Three electrons on a ring with a well

Three electrons (ħ = m = 1) move in the continuum on a ring of circumference 16, with −8 ≤ x ≤ 8, in the potential v(x) = −0.2χ[−0.25, 0.25], where χ is 1 on its interval and 0 elsewhere. They have the softened Coulomb repulsion w(r) = 1/√(r² + 0.0625) along the chord r = (16/π)|sin(πΔx/16)|. E is the lowest doublet without flux. What does a flux Φ of half a quantum do?

Bounds, including those on w and one-electron levels, are rounded outwards (lower ones down, upper ones up). Gaps come from the printed numbers.

The lowest one-electron levels are:
Φ | orbital | free wavenumber | energy to first order in v | certified at least
0 | 1 | 0 | 0 − 0.006 | −0.009
0 | 2, 3 | ±(1/8)π | 0.077 − 0.006 ± 0.006 | 0.064, 0.077
0 | 4, 5 | ±(1/4)π | 0.308 − 0.006 ± 0.006 | 0.296, 0.308
½ | 1, 2 | ±(1/16)π | 0.019 − 0.006 ± 0.006 | 0.004, 0.019
½ | 3, 4 | ±(3/16)π | 0.173 − 0.006 ± 0.006 | 0.161, 0.173
Dropping w gives E ≥ −2 × 0.009 + 0.064 = 0.046, and w ≥ w(16/π) ≥ 0.196 for each of three pairs raises that to 0.634.

A preliminary trial state gives E ≤ 0.96. Bazley's inequality w ≥ P[P(w + c)⁻¹P]⁻¹P − c holds for any projection P and shift c > 0. If P keeps the orbital products with energy under the cutoff 0.96 + 3c, all others stay at or above 0.96, and a finite matrix gives the bound. Projected singly, the pairs in the orbitals (1,1,2), even or odd under exchange, would trade means for harmonic means:
pair | number | ⟨w⟩ | 1/⟨1/(w + 0.2)⟩ − 0.2
(1,1) even | 1 | 0.574 | 0.351
(1,2) odd | 1.5 | 0.548 − 0.302 ≈ 0.246 | 0.234
(1,2) even | 0.5 | 0.548 + 0.302 ≈ 0.850 | 0.503
First order is about 0.046 + 0.574 + 1.5 × 0.246 + 0.5 × 0.850 ≈ 1.414. The cutoff 1.56 keeps 128 doublets and gives 0.946. The best trial state's main configurations in the first eight orbitals have these uncertified weights.
orbitals | energy | in that matrix's lowest state | in the best trial state
(1,1,2) | −2 × 0.009 + 0.064 = 0.046 | 0.5547 | 0.5425
(2,3,3) | 0.064 + 2 × 0.077 = 0.218 | 0.1949 | 0.1962
(1,2,4) | −0.009 + 0.064 + 0.296 = 0.351 | 0.0942 | 0.0975
(1,3,5) | −0.009 + 0.077 + 0.308 = 0.376 | 0.0815 | 0.0845
(1,2,2) | −0.009 + 2 × 0.064 = 0.119 | 0.0281 | 0.0282
(1,3,3) | −0.009 + 2 × 0.077 = 0.145 | 0.0153 | 0.0153
(3,4,5) | 0.077 + 0.296 + 0.308 = 0.681 | 0.0107 | 0.0116
all others | – | 0.0206 | 0.0242

Rayleigh–Ritz gives upper bounds, and gaps are relative to w's effect, 0.903.
c | cutoff | states | lower | upper | gap | time
0.2 | 1.56 | 128 | 0.9463 | 0.9496 | 0.37% | 0.14 s
0.7 | 3.06 | 340 | 0.9475 | 0.9489 | 0.16% | 0.21 s
2 | 6.96 | 1228 | 0.94818 | 0.94850 | 0.035% | 1.4 s
At the fixed cutoff 3.06, c = 0.035 gives 0.94684, c = 0.35 gives 0.94728, c = 0.7 gives 0.94756 and c = 0.77 gives only the omitted states' 3.06 − 3 × 0.77 = 0.75. Altogether 0.94818 ≤ E ≤ 0.94850.

The same method encloses the other states.
state | bound without w | main orbitals and weight | lower | upper | minus E
lowest quartet at Φ = 0 | 0.132 | (1,2,3), 96% | 0.927701 | 0.927784 | [−0.020799, −0.020396]
lowest doublet at Φ = ½ | 0.027 | (1,1,2), 54% | 0.92953 | 0.92984 | [−0.01897, −0.01834]
lowest quartet at Φ = ½ | 0.184 | (1,2,3), 96% | 0.976826 | 0.976907 | [0.028326, 0.028727]
The flux raises the ground state by between 0.001746 and 0.002139. The ground state is a quartet at Φ = 0 and a doublet at Φ = ½.

Other repulsions give:
w | ground state at Φ = 0 | at Φ = ½ | shift
0.1/√(r² + 0.0625) | doublet [0.17231, 0.17285] | doublet [0.15384, 0.15442] | [−0.01901, −0.01789]
0.25/√(r² + 0.0625) | doublet [0.3261, 0.3272] | doublet [0.3078, 0.3089] | [−0.0194, −0.0172]
0.5/√(r² + 0.0625) | quartet [0.53726, 0.53742] | doublet [0.5274, 0.5291] | [−0.01002, −0.00816]
1.5/√(r² + 0.0625) | quartet [1.30991, 1.31009] | doublet [1.31444, 1.31483] | [0.00435, 0.00492]